Ising model on the checkerboard lattice, with J₁, J₂, J₂′ and J₄

The infinite checkerboard lattice consists of the integer points (x, y) with x + y odd, with metric R² = x² + y². Only symmetries that also keep the grid of points with x and y both even count. Each site has a spin σ = ±1, and H = Σ J σᵢσⱼ, counting each pair once, with couplings labelled by symmetry class.

class | R² | example | pairs per site
1 | 2 | (1,0) to (0,1) | 2
2 | 4 | (−1,0) to (1,0) | 1
2′ | 4 | (0,1) to (2,1) | 1
4 | 10 | (3,0) to (0,1) | 4

Bound the ground-state energy per site, E₀, for (J₁, J₂, J₂′, J₄) = (−1, 1, −1, 1), (3, 1, 1, −1), (8, −7, 6, −2), (−5, 4, 4, 1), (−6, 3, 2, −1) and (3, 1, 1, 1).

With spatial averages C = ⟨σᵢσⱼ⟩, the energy per site is E = 2J₁C₁ + J₂C₂ + J₂′C₂′ + 4J₄C₄. An inequality that holds in every state of a small cluster can be averaged over all the cluster's symmetry images. That makes it a linear constraint on these moments in any configuration, periodic or not. Below, a, b, c, … are the values on a cluster's sites, in order, and brackets give the classes of their pairs. Each step adds a constraint that the last optimum violates, and minimizes E again. The steps were picked from a wider search, with the final certificate known.

For (−1, 1, −1, 1), E = −2C₁ + C₂ − C₂′ + 4C₄. Term by term, E ≥ −8 at the moments (C₁, C₂, C₂′, C₄) = (1, −1, 1, −1).
On the triangle a (1,0), b (−2,1), c (0,1) [ac in class 1; bc in 2′; ab in 4], ⟨(a+b−c)²⟩ = 3 − 2C₁ − 2C₂′ + 2C₄ ≥ 1, as the sum is odd, so L₁ = 1 − C₁ − C₂′ + C₄ ≥ 0. It was −2 at the last optimum; now linear programming gives E ≥ −6 at (1, −1, −1, −1).
On the triangle a (0,−1), b (3,0), c (0,1) [ac in 2; ab, bc in 4], (a+b+c)² ≥ 1 gives L₂ = 1 + C₂ + 2C₄ ≥ 0. It was −2; now E ≥ −4 at (1, 1, −1, −1).
On (1,0), (0,1), (2,1) [ab, ac in 1; bc in 2′], (b+c−a)² ≥ 1 gives L₃ = 1 − 2C₁ + C₂′ ≥ 0. It was −2; now E ≥ −10/3 at (1/3, 1, −1/3, −1).
On (1,0), (3,0), (0,1) [ac in 1; ab in 2; bc in 4], (b+c−a)² ≥ 1 gives L₄ = 1 − C₁ − C₂ + C₄ ≥ 0. It was −4/3; now E ≥ −3 at (1/2, 0, 0, −1/2).
The certificate is E + 3 = (5/4)L₁ + (5/4)L₂ + (1/4)L₃ + (1/4)L₄, in which no term is negative. From above, a search of periodic cells suggests σ = −1 only where x − y ≡ 1, 3 mod 8 (8-site cell). Per cell 4 of 16, 4 of 8, 4 of 8 and 24 of 32 pairs are antiparallel, which matches the optimum, so E₀ = −3.
Relative to the ordering energy (a uniformly random configuration’s energy minus this one’s), 3, the gap went 167%, 100%, 33%, 11%, 0, and dropping one constraint reopens it to 56% (L₁), 78% (L₂), 11% (L₃) or 11% (L₄). For general couplings the multipliers are (J₂ − 3J₁ − 3J₂′ − 2J₄)/4 on L₁, (J₁ + J₂ + J₂′ + 6J₄)/4 on L₂, (J₂ + J₂′ − 3J₁ − 2J₄)/4 on L₃ and (J₁ − 3J₂ + J₂′ + 6J₄)/4 on L₄. Varying J₄ alone, the proof holds for 5/6 ≤ J₄ ≤ 3/2. Above 3/2 the structure is beaten by σ = −1 only where x ≡ 1 mod 2 (2-site cell), with moments (−1, 1, 1, −1).

For (3, 1, 1, −1), E = 6C₁ + C₂ + C₂′ − 4C₄. With L₁ to L₄, E ≥ −12 at (−1, −1, −1, 1).
On the sites of L₂, (a−b+c)² ≥ 1 gives L₅ = 1 + C₂ − 2C₄ ≥ 0. It was −2; now E ≥ −10 at (−1, 1, −1, 1).
On the sites of L₃, (a+b+c)² ≥ 1 gives L₆ = 1 + 2C₁ + C₂′ ≥ 0. It was −2; now E ≥ −8 at (−1, 1, 1, 1).
On the sites of L₄, (a−b+c)² ≥ 1 gives L₇ = 1 + C₁ − C₂ − C₄ ≥ 0. It was −2; now E ≥ −20/3 at (−1, −1/3, 1, 1/3).
On (−1,0), (1,0), (0,1) [ac, bc in 1; ab in 2], (a+b+c)² ≥ 1 gives L₈ = 1 + 2C₁ + C₂ ≥ 0. It was −4/3; now E ≥ −5 at (−1/2, 0, 0, 1/2).
The certificate is E + 5 = (5/4)L₅ + L₆ + (3/2)L₇ + (5/4)L₈. Take σ = −1 only where 3x + y ≡ 1, 3 mod 8 (8-site cell). Per cell 12 of 16, 4 of 8, 4 of 8 and 8 of 32 pairs are antiparallel, which matches the optimum, so E₀ = −5.
Relative to the ordering energy, 5, the gap went 140%, 100%, 60%, 33%, 0, and dropping one constraint reopens it to 33% (L₅), 20% (L₆), 60% (L₇) or 33% (L₈). The simpler choice of σ = −1 only where x + y ≡ 1 mod 4 (4-site √2×√2 cell) has moments (0, −1, −1, 0), so the certificate's nonzero term is L₇ = 2, and it lies (3/2)·2 = 3 above the lower bound.

For (8, −7, 6, −2), E = 16C₁ − 7C₂ + 6C₂′ − 8C₄. With L₁ to L₈, E ≥ −41/3 at (0, 1/3, −1, 2/3).
On (1,0), (−2,1), (1,2) [ac in 2′; ab, bc in 4], (a−b+c)² ≥ 1 gives L₉ = 1 + C₂′ − 2C₄ ≥ 0. It was −4/3; now E ≥ −13 at (0, 1, −1, 0).
The certificate is E + 13 = (9/2)L₆ + 7L₇ + (1/2)L₉ + (1 + C₂′). Take σ = −1 only at (1,0), (3,0), (0,1), (0,3), with periods (4,0), (0,4) (8-site 2×2 cell). Per cell 8 of 16, 0 of 8, 8 of 8 and 16 of 32 pairs are antiparallel, which matches the optimum, so E₀ = −13.
Relative to the ordering energy, 13, the gap went 5.1%, 0, and dropping one constraint reopens it to 62% (L₆), 92% (L₇) or 5.1% (L₉). As C₁ = (1/2)L₆ − (1/2)(1 + C₂′), any configuration within ε of E₀ has −(1/2)ε ≤ C₁ ≤ (1/9)ε.

For (−5, 4, 4, 1), E = −10C₁ + 4C₂ + 4C₂′ + 4C₄. With L₁ to L₉, E ≥ −28/3 at (2/3, −1, 1/3, 0).
On the sites of L₈, (a+b−c)² ≥ 1 gives L₁₀ = 1 − 2C₁ + C₂ ≥ 0. It was −4/3; now E ≥ −8 at (0, −1, −1, 0).
The certificate is E + 8 = 2L₂ + 4L₃ + L₁₀ + (1 + C₂). Take σ = −1 only where x + y ≡ 1 mod 4 (4-site √2×√2 cell). Per cell 4 of 8, 4 of 4, 4 of 4 and 8 of 16 pairs are antiparallel, which matches the optimum, so E₀ = −8.
Relative to the ordering energy, 8, the gap went 17%, 0, and dropping one constraint reopens it to 50% (L₂), 38% (L₃) or 17% (L₁₀). For general couplings the multipliers are 2J₄ on L₂, J₂′ on L₃, −J₁ − J₂′ on L₁₀ and J₁ + J₂ + J₂′ − 2J₄ on (1 + C₂). Varying J₂ alone, the proof holds for J₂ ≥ 3. Below 3 the structure is beaten by σ = −1 only where x − y ≡ 1, 3 mod 8 (8-site cell), with moments (1/2, 0, 0, −1/2).

For (−6, 3, 2, −1), E = −12C₁ + 3C₂ + 2C₂′ − 4C₄. With L₁ to L₁₀, E ≥ −11 at (1, 1, 1, 1).
The certificate is E + 11 = 2L₃ + 2L₅ + L₁₀ + 6(1 − C₁). Take σ = +1 everywhere. Per cell 0 of 4, 0 of 2, 0 of 2 and 0 of 8 pairs are antiparallel, which matches the optimum, so E₀ = −11.
As C₂ = 1 + L₁₀ − 2(1 − C₁), and C₂ ≤ 1 always, any configuration within ε of E₀ has 1 − (1/3)ε ≤ C₂ ≤ 1.

For (3, 1, 1, 1), E = 6C₁ + C₂ + C₂′ + 4C₄. With L₁ to L₁₀, E ≥ −8 at (−1, 1, 1, −1).
The certificate is E + 8 = L₂ + L₆ + 4(1 + C₁) + 2(1 + C₄). Take σ = −1 only where x ≡ 1 mod 2 (2-site cell). Per cell 4 of 4, 0 of 2, 0 of 2 and 8 of 8 pairs are antiparallel, which matches the optimum, so E₀ = −8.
Relative to the ordering energy, 8, dropping one constraint reopens the gap to 25% (L₆). Dropping just L₂ costs nothing. For general couplings the multipliers are J₂ on L₂, J₂′ on L₆, 2J₁ − 2J₂′ on (1 + C₁) and 4J₄ − 2J₂ on (1 + C₄). Varying J₂ alone, the proof holds for 0 ≤ J₂ ≤ 2.

The searches whose results were kept took 0.4 s.